Li₃Be¹²⁺ as a chain with a short middle bond: a lower bound from the local energy, built term by term

An electron moves around these fixed nuclei, with positions (x, y, z) in bohr:
  1: charge 4 at (0, 0, −0.536)
  2: charge 3 at (0, 0, −0.016)
  3: charge 3 at (0, 0, 0.384)
  4: charge 3 at (0, 0, 0.904)
E is the ground-state energy. In atomic units, without the constant repulsion between the nuclei, H = −∇²/2 + V, where V is the sum over the nuclei of −(charge)/(distance from the nucleus). Write Δ for ∇².
A variational calculation with many Gaussians gives E ≈ −22.79 (computed). The task is to prove a lower bound without a basis set.

Terms that are alike share a coefficient, and are written as sums:
  Σ is over all the nuclei
  Σ_A is over nucleus 1
  Σ_B is over nucleus 2
  Σ_C is over nucleus 3
  Σ_D is over nucleus 4
  Σ_K is over the pair (2, 3), 0.40 apart
  Σ_L is over the pair (1, 2), 0.52 apart
  Σ_M is over the pair (3, 4), 0.52 apart
Inside a sum, a is the electron's distance from the first nucleus and b from the second. So |∇a| = 1 and Δa = 2/a, and c = ∇a·∇b is the cosine of the angle between the directions to the two nuclei. Also r² = x² + y² + z².

The local energy of φ = exp(−S) is
  W = Hφ/φ = V + ΔS/2 − |∇S|²/2.
For any state ψ, integration by parts gives ⟨ψ|H − W|ψ⟩ = ∫|∇ψ − ψ∇φ/φ|²/2 ≥ 0, so E ≥ inf W (Barta's inequality). Here S must be finite inside the region. It may have cusps, but no kink across a surface, which would add a delta function to W. W is concave in the coefficients of S, so optimizing them is a convex problem with one constraint for each configuration, and only a few constraints are active. Adding a multiple of f to S changes W at the rate Δf/2 − ∇S·∇f. It can raise the best bound by at most its coefficient times the sum of these rates, weighted by the active constraints' Lagrange multipliers. Limits are for ε → 0⁺. Where W diverges, the constraint is that its leading coefficient is not negative, and the rates are those of that coefficient. The rates use the printed coefficients. Multipliers and optimized values are only computed. The multipliers add up to 1, apart from those where W diverges, and negligible ones are left out. “Proved” means that W ≥ the bound was verified for all configurations by interval arithmetic on boxes, with 1/r as a coordinate far away, and with each pole bounded through its coefficient. Proved bounds are rounded down, and the gaps and their percentages come from the bounds and E as printed.

Start with S = α Σ_A(a) + β Σ_B(a) + γ Σ_C(a) + δ Σ_D(a), a product of orbitals on all the nuclei. W's poles at the nuclei must not be negative, so α ≥ 4, β ≥ 3, γ ≥ 3 and δ ≥ 3. But far away all the ∇a are parallel, so |∇S|² tends to at least 169, and the best bound is only −169/2. S needs each cusp only near its own nucleus.

Each new term comes from a scan of simple ones, with additive constants sized from the variational calculation. Every candidate in turn is added, with all the coefficients roughly optimized, and one is picked by how close its bound comes to the computed E, with a penalty for a long formula. The other candidates shown are sampled afterwards, favouring those that gain, but leaving out any that beat it or nearly tie. Pairs of the candidates shown are tried too, though some may be skipped. A pair is kept only if it looks clearly better than those tried that include the term picked and have no tiny coefficient. The search also tries dropping a term that it added earlier, or changing any additive constant in it. These tries are reported only when they are adopted.

Round 1. About 340 candidates are tried for a term ηf, including these:
  f = Σ_A(√(0.3 + a²)), Δf = Σ_A(3/√(0.3 + a²) − a²/((0.3 + a²)√(0.3 + a²))).
  f = ln(Σ_A(exp(−8a)) + Σ_B(exp(−8a)) + 0.5 Σ_C(exp(−8a)) + Σ_D(exp(−8a))).
  f = Σ_K(b/(0.1 + a)), Δf = Σ_K(2/(b(0.1 + a)) − 2b/(a(0.1 + a)²) − 2c/(0.1 + a)² + 2b/(0.1 + a)³).
  f = z²/(0.03 + r²)², Δf = 2/(0.03 + r²)² − 28z²/(0.03 + r²)³ + 24r²z²/(0.03 + r²)⁴.
  f = ln(Σ(1/(2 + a)⁴)), for which, with m for the sum, ∇m = Σ((−4/(2 + a)⁵)∇a), Δm = Σ(20/(2 + a)⁶ − 8/(a(2 + a)⁵)) and Δf = Δm/m − |∇m|²/m².
  f = z²/(0.3 + r²), Δf = 2/(0.3 + r²) − 14z²/(0.3 + r²)² + 8r²z²/(0.3 + r²)³.
  f = ln(Σ(exp(−3a))), for which, with m for the sum, ∇m = Σ((−3 exp(−3a))∇a), Δm = Σ((9 − 6/a) exp(−3a)) and Δf = Δm/m − |∇m|²/m².
With all the coefficients optimized again:
  f | best η | bound
  Σ_A(√(0.3 + a²)) | no gain (meaning under about 1% of what is left to gain)
  ln(Σ_A(exp(−8a)) + Σ_B(exp(−8a)) + 0.5 Σ_C(exp(−8a)) + Σ_D(exp(−8a))) | −0.37 | −26.2
  Σ_K(b/(0.1 + a)) | −0.33 | −49.6
  z²/(0.03 + r²)² | no gain
  ln(Σ(1/(2 + a)⁴)) | −3.7 | −24.6
  z²/(0.3 + r²) | no gain
  ln(Σ(exp(−3a))) | −1.5 | −23.7
Keep ln(Σ(exp(−3a))), so that S = α Σ_A(a) + β Σ_B(a) + γ Σ_C(a) + δ Σ_D(a) + η ln(Σ(exp(−3a))).
With η = −1.48, δ = 0.07, γ = 0.5, β = 0.24 and α = 0.7, E ≥ −23.69 is proved, which leaves a gap of 0.90 to the computed E.
At the optimum, the active constraints are:
  (1) (0.196, 0, 0.05), 0.21 from nucleus 2: multiplier 0.65
  (2) (0.21, 0, 0.43), 0.21 from nucleus 3: multiplier 0.21
  (3) (0, 0, −0.68), 0.14 from nucleus 1: multiplier 0.14

Round 2. About 270 candidates are tried for a term ζf, including these:
  f = Σ_B(√(0.3 + a²)), Δf = Σ_B(3/√(0.3 + a²) − a²/((0.3 + a²)√(0.3 + a²))).
  f = ln(Σ_A(exp(−3a)) + Σ_B(exp(−3a)) + 10 Σ_C(exp(−3a)) + Σ_D(exp(−3a))).
  f = Σ_L(1/(0.1 + ab)), Δf = Σ_L(−2a/(b(0.1 + ab)²) − 2b/(a(0.1 + ab)²) − 2c/(0.1 + ab)² + 2a²/(0.1 + ab)³ + 2b²/(0.1 + ab)³ + 4abc/(0.1 + ab)³).
  f = z²/(0.1 + r²)², Δf = 2/(0.1 + r²)² − 28z²/(0.1 + r²)³ + 24r²z²/(0.1 + r²)⁴.
  f = √(0.3 + r²), Δf = 3/√(0.3 + r²) − r²/((0.3 + r²)√(0.3 + r²)).
  f = √(0.03 + r²), Δf = 3/√(0.03 + r²) − r²/((0.03 + r²)√(0.03 + r²)).
With all the coefficients optimized again:
  f | rates at (1), (2), (3) | weighted sum | best ζ | bound
  Σ_B(√(0.3 + a²)) | 1.2, −0.40, −3.2 | 0.25 | 1.5 | −23.38
  ln(Σ_A(exp(−3a)) + Σ_B(exp(−3a)) + 10 Σ_C(exp(−3a)) + Σ_D(exp(−3a))) | −1.2, −1.0, 5.1 | −0.28 | −0.51 | −23.55
  Σ_L(1/(0.1 + ab)) | 21, 13, 61 | 25 | 0.0035 | −23.60
  z²/(0.1 + r²)² | 43, −1.6, 8.9 | 29 | 0.0089 | −23.52
  √(0.3 + r²) | 1.2, −0.36, −3.3 | 0.24 | 1.5 | −23.36
  √(0.03 + r²) | 1.8, −0.96, −4.3 | 0.37 | 0.20 | −23.61
Keep √(0.3 + r²), so that S = α Σ_A(a) + β Σ_B(a) + γ Σ_C(a) + δ Σ_D(a) + η ln(Σ(exp(−3a))) + ζ√(0.3 + r²).
With ζ = 1.5, η = −1.8, δ = −0.05, γ = −0.2, β = −0.29 and α = −0.17, E ≥ −23.38 is proved, which leaves a gap of 0.59.
At the optimum, the active constraints are:
  (1) (0.28, 0, 0.32), 0.29 from nucleus 3: multiplier 0.46
  (2) (0.43, 0, 0.13), 0.45 from nucleus 2: multiplier 0.24
  (3) (0.03, 0, 0.12), 0.14 from nucleus 2: multiplier 0.22
  (4) (0, 0, −0.61), 0.074 from nucleus 1: multiplier 0.08

Round 3. About 250 candidates are tried for a term κf, including these:
  f = Σ_K(ln(a + b)), Δf = Σ_K(2/(a(a + b)) + 2/(b(a + b)) − 2(1 + c)/(a + b)²).
  f = Σ_L(ab/(a + b)), Δf = Σ_L(2a/(b(a + b)) + 2b/(a(a + b)) + 2c/(a + b) − 2a(2 + c)/(a + b)² − 2b(2 + c)/(a + b)² + 4ab(1 + c)/(a + b)³).
  f = Σ_K(ln(0.3 + (a − b)²)), Δf = Σ_K(4(a − b)/(a(0.3 + (a − b)²)) − 4(a − b)/(b(0.3 + (a − b)²)) + 4(1 − c)/(0.3 + (a − b)²) + 8(a − b)²(c − 1)/(0.3 + (a − b)²)²).
  f = Σ_K(ln(0.1 + (a − b)²)), Δf = Σ_K(4(a − b)/(a(0.1 + (a − b)²)) − 4(a − b)/(b(0.1 + (a − b)²)) + 4(1 − c)/(0.1 + (a − b)²) + 8(a − b)²(c − 1)/(0.1 + (a − b)²)²).
  f = Σ_D(√(0.3 + a²)), Δf = Σ_D(3/√(0.3 + a²) − a²/((0.3 + a²)√(0.3 + a²))).
  f = ln(Σ_A(exp(−2a)) + Σ_B(exp(−2a)) + Σ_C(exp(−2a)) + 0.1 Σ_D(exp(−2a))).
  f = Σ_L((a − b)⁴), Δf = Σ_L(8(a − b)³/a − 8(a − b)³/b + 24(1 − c)(a − b)²).
With all the coefficients optimized again:
  f | rates at (1), (2), (3), (4) | weighted sum | best κ | bound
  Σ_K(ln(a + b)) | −4.6, −6.3, 26, −6.4 | 1.6 | 0.044 | −23.32
  Σ_L(ab/(a + b)) | −0.60, −1.2, 3.5, 5.1 | 0.61 | 0.20 | −23.28
  Σ_K(ln(0.3 + (a − b)²)) | 2.5, 2.4, 10, −1.2 | 3.8 | 0.028 | −23.28
  Σ_K(ln(0.1 + (a − b)²)) | 4.5, 6.8, 22, −2.1 | 8.4 | 0.012 | −23.30
  Σ_D(√(0.3 + a²)) | 0.53, −0.81, 2.1, −4.8 | 0.13 | 0.67 | −23.30
  ln(Σ_A(exp(−2a)) + Σ_B(exp(−2a)) + Σ_C(exp(−2a)) + 0.1 Σ_D(exp(−2a))) | 1.96, 4.57, −7.29, −7.19 | −0.18 | −1.5 | −23.17
  Σ_L((a − b)⁴) | 0.21, 0.44, −3.0, −6.7 | −0.99 | −0.14 | −23.25
Keep ln(Σ_A(exp(−2a)) + Σ_B(exp(−2a)) + Σ_C(exp(−2a)) + 0.1 Σ_D(exp(−2a))), so that S = α Σ_A(a) + β Σ_B(a) + γ Σ_C(a) + δ Σ_D(a) + η ln(Σ(exp(−3a))) + ζ√(0.3 + r²) + κ ln(Σ_A(exp(−2a)) + Σ_B(exp(−2a)) + Σ_C(exp(−2a)) + 0.1 Σ_D(exp(−2a))).
With κ = −1.5, ζ = 1.8, η = −1.14, δ = 0.009, γ = −0.7, β = −0.706 and α = −0.634, E ≥ −23.19 is proved, which leaves a gap of 0.40.
At the optimum, the active constraints are:
  (1) (0.46, 0, 0.12), 0.48 from nucleus 2: multiplier 0.5
  (2) (0.113, 0, 0.118), 0.18 from nucleus 2: multiplier 0.45
  (3) (0, 0, 1.07), 0.17 from nucleus 4: multiplier 0.04
  (4) (0, 0, −0.55), 0.014 from nucleus 1: multiplier 0.01

Round 4. About 240 candidates are tried for a term νf, including these:
  f = z/√(0.3 + r²), Δf = 3r²z/((0.3 + r²)²√(0.3 + r²)) − 5z/((0.3 + r²)√(0.3 + r²)).
  f = ln(Σ_A(exp(−5a)) + 10 Σ_B(exp(−5a)) + Σ_C(exp(−5a)) + Σ_D(exp(−5a))).
  f = ln(Σ_A(exp(−5a)) + 30 Σ_B(exp(−5a)) + Σ_C(exp(−5a)) + Σ_D(exp(−5a))).
  f = ln(Σ_A(exp(−4a)) + Σ_B(exp(−4a)) + 30 Σ_C(exp(−4a)) + Σ_D(exp(−4a))).
With all the coefficients optimized again:
  f | rates at (1), (2), (3), (4) | weighted sum | best ν | bound
  z/√(0.3 + r²) | −0.023, −2.4, −1.8, 5.7 | −1.1 | −0.16 | −23.05
  ln(Σ_A(exp(−5a)) + 10 Σ_B(exp(−5a)) + Σ_C(exp(−5a)) + Σ_D(exp(−5a))) | 13.3, −15.6, 3.48, −179 | −2.0 | −0.068 | −23.08
  ln(Σ_A(exp(−5a)) + 30 Σ_B(exp(−5a)) + Σ_C(exp(−5a)) + Σ_D(exp(−5a))) | 13, −17, 6.7, −88 | −1.8 | −0.12 | −23.05
  ln(Σ_A(exp(−4a)) + Σ_B(exp(−4a)) + 30 Σ_C(exp(−4a)) + Σ_D(exp(−4a))) | 9.3, −11, 14, −130 | −1.0 | −0.17 | −23.02
Keep ln(Σ_A(exp(−4a)) + Σ_B(exp(−4a)) + 30 Σ_C(exp(−4a)) + Σ_D(exp(−4a))), so that S = α Σ_A(a) + β Σ_B(a) + γ Σ_C(a) + δ Σ_D(a) + η ln(Σ(exp(−3a))) + ζ√(0.3 + r²) + κ ln(Σ_A(exp(−2a)) + Σ_B(exp(−2a)) + Σ_C(exp(−2a)) + 0.1 Σ_D(exp(−2a))) + ν ln(Σ_A(exp(−4a)) + Σ_B(exp(−4a)) + 30 Σ_C(exp(−4a)) + Σ_D(exp(−4a))).
With ν = −0.17, κ = −1.2, ζ = 1.74, η = −1.116, δ = 0.07, γ = −1.16, β = −0.41 and α = −0.5, E ≥ −23.03 is proved, which leaves a gap of 0.24.
At the optimum, the active constraints are:
  (1) (0.47, 0, −0.02), 0.47 from nucleus 2: multiplier 0.35
  (2) (0.09, 0, 0.09), 0.14 from nucleus 2: multiplier 0.22
  (3) (0.12, 0, −0.5), 0.13 from nucleus 1: multiplier 0.14
  (4) (0.16, 0, 0.42), 0.16 from nucleus 3: multiplier 0.14
  (5) (0.22, 0, −0.05), 0.22 from nucleus 2: multiplier 0.11
  (6) (0, 0, 1.11), 0.21 from nucleus 4: multiplier 0.04

Round 5. About 230 candidates are tried for a term τf, including these:
  f = Σ_L((a − b)⁴).
  f = Σ_M((a − b)³), Δf = Σ_M(−6a²/b + 30a + 6b²/a − 30b − 12ac + 12bc).
  f = ln(0.03 + r²), Δf = 6/(0.03 + r²) − 4r²/(0.03 + r²)².
  f = Σ_B(ln(0.1 + a)), Δf = Σ_B(2/(a(0.1 + a)) − 1/(0.1 + a)²).
  f = ln(Σ_A(exp(−8a)) + 2 Σ_B(exp(−8a)) + Σ_C(exp(−8a)) + Σ_D(exp(−8a))).
With all the coefficients optimized again:
  f | rates at (1), (2), (3), (4), (5), (6) | weighted sum | best τ | bound
  Σ_L((a − b)⁴) | 0.27, −1.8, 0.80, −0.24, 0.91, −0.16 | −0.13 | no gain
  Σ_M((a − b)³) | −0.55, 1.2, 0.18, −2.0, 0.074, −2.8 | −0.29 | −0.19 | −22.990
  ln(0.03 + r²) | −13, 37, −2.7, −6.0, −0.66, −9.7 | 1.9 | 0.014 | −22.992
  Σ_B(ln(0.1 + a)) | −6.2, 12, −1.3, −2.9, −3.2, −4.5 | −0.65 | −0.015 | −23.013
  ln(Σ_A(exp(−8a)) + 2 Σ_B(exp(−8a)) + Σ_C(exp(−8a)) + Σ_D(exp(−8a))) | 24, −28, −28, −7.7, −0.71, 9.5 | −2.5 | −0.018 | −22.980
Keep ln(Σ_A(exp(−8a)) + 2 Σ_B(exp(−8a)) + Σ_C(exp(−8a)) + Σ_D(exp(−8a))), so that S = α Σ_A(a) + β Σ_B(a) + γ Σ_C(a) + δ Σ_D(a) + η ln(Σ(exp(−3a))) + ζ√(0.3 + r²) + κ ln(Σ_A(exp(−2a)) + Σ_B(exp(−2a)) + Σ_C(exp(−2a)) + 0.1 Σ_D(exp(−2a))) + ν ln(Σ_A(exp(−4a)) + Σ_B(exp(−4a)) + 30 Σ_C(exp(−4a)) + Σ_D(exp(−4a))) + τ ln(Σ_A(exp(−8a)) + 2 Σ_B(exp(−8a)) + Σ_C(exp(−8a)) + Σ_D(exp(−8a))).
With τ = −0.018, ν = −0.18, κ = −1.06, ζ = 1.6, η = −1.067, δ = 0.1, γ = −1.02, β = −0.35 and α = −0.36, E ≥ −22.989 is proved, which leaves a gap of 0.20.
At the optimum, the active constraints are:
  (1) (0.275, 0, 0.371), 0.28 from nucleus 3: multiplier 0.3
  (2) (0.17, 0, −0.53), 0.17 from nucleus 1: multiplier 0.24
  (3) (0.05, 0, 0.12), 0.14 from nucleus 2: multiplier 0.21
  (4) (0.32, 0, −0.17), 0.36 from nucleus 2: multiplier 0.14
  (5) (0.28, 0, −0.26), 0.37 from nucleus 2: multiplier 0.07
  (6) (0, 0, 1.11), 0.21 from nucleus 4: multiplier 0.04

Round 6. About 210 candidates are tried for a term ξf, including these:
  f = Σ_M(b/(0.1 + a)), Δf = Σ_M(2/(b(0.1 + a)) − 2b/(a(0.1 + a)²) − 2c/(0.1 + a)² + 2b/(0.1 + a)³).
  f = Σ_K(ab/(a + b)), Δf = Σ_K(2a/(b(a + b)) + 2b/(a(a + b)) + 2c/(a + b) − 2a(2 + c)/(a + b)² − 2b(2 + c)/(a + b)² + 4ab(1 + c)/(a + b)³).
  f = Σ_K(1/(a² + b²)), Δf = Σ_K(−12/(a² + b²)² + 8a²/(a² + b²)³ + 8b²/(a² + b²)³ + 16abc/(a² + b²)³).
  f = ln(Σ_A(exp(−8a)) + Σ_B(exp(−8a)) + 30 Σ_C(exp(−8a)) + Σ_D(exp(−8a))).
  f = Σ_M(b/(1 + a)), Δf = Σ_M(2/(b(1 + a)) − 2b/(a(1 + a)²) − 2c/(1 + a)² + 2b/(1 + a)³).
With all the coefficients optimized again:
  f | rates at (1), (2), (3), (4), (5), (6) | weighted sum | best ξ | bound
  Σ_M(b/(0.1 + a)) | 12, 0.89, −12, 2.2, 1.5, −1.1 | 1.7 | 0.0030 | −22.975
  Σ_K(ab/(a + b)) | −0.73, −0.80, 0.61, −0.94, −0.72, −2.5 | −0.56 | −0.12 | −22.940
  Σ_K(1/(a² + b²)) | 59, 7.4, −560, 27, 19, 7.4 | −93 | −0.00046 | −22.964
  ln(Σ_A(exp(−8a)) + Σ_B(exp(−8a)) + 30 Σ_C(exp(−8a)) + Σ_D(exp(−8a))) | 3.8, −6.7, −27, 18, 20, 18 | −1.5 | −0.0028 | −22.977
  Σ_M(b/(1 + a)) | 0.80, −0.35, −0.68, −0.35, −0.35, −0.63 | −0.086 | −0.14 | −22.975
Keep Σ_K(ab/(a + b)), so that S = α Σ_A(a) + β Σ_B(a) + γ Σ_C(a) + δ Σ_D(a) + η ln(Σ(exp(−3a))) + ζ√(0.3 + r²) + κ ln(Σ_A(exp(−2a)) + Σ_B(exp(−2a)) + Σ_C(exp(−2a)) + 0.1 Σ_D(exp(−2a))) + ν ln(Σ_A(exp(−4a)) + Σ_B(exp(−4a)) + 30 Σ_C(exp(−4a)) + Σ_D(exp(−4a))) + τ ln(Σ_A(exp(−8a)) + 2 Σ_B(exp(−8a)) + Σ_C(exp(−8a)) + Σ_D(exp(−8a))) + ξ Σ_K(ab/(a + b)).
With ξ = −0.12, τ = −0.02, ν = −0.14, κ = −1.15, ζ = 1.6, η = −1.047, δ = 0.14, γ = −0.95, β = −0.356 and α = −0.38, E ≥ −22.944 is proved, which leaves a gap of 0.15.

In all, S = −0.38 Σ_A(a) − 0.356 Σ_B(a) − 0.95 Σ_C(a) + 0.14 Σ_D(a) − 1.047 ln(Σ(exp(−3a))) + 1.6√(0.3 + r²) − 1.15 ln(Σ_A(exp(−2a)) + Σ_B(exp(−2a)) + Σ_C(exp(−2a)) + 0.1 Σ_D(exp(−2a))) − 0.14 ln(Σ_A(exp(−4a)) + Σ_B(exp(−4a)) + 30 Σ_C(exp(−4a)) + Σ_D(exp(−4a))) − 0.02 ln(Σ_A(exp(−8a)) + 2 Σ_B(exp(−8a)) + Σ_C(exp(−8a)) + Σ_D(exp(−8a))) − 0.12 Σ_K(ab/(a + b))
gives E ≥ −22.944. The gap is 0.68% of the binding energy, −E.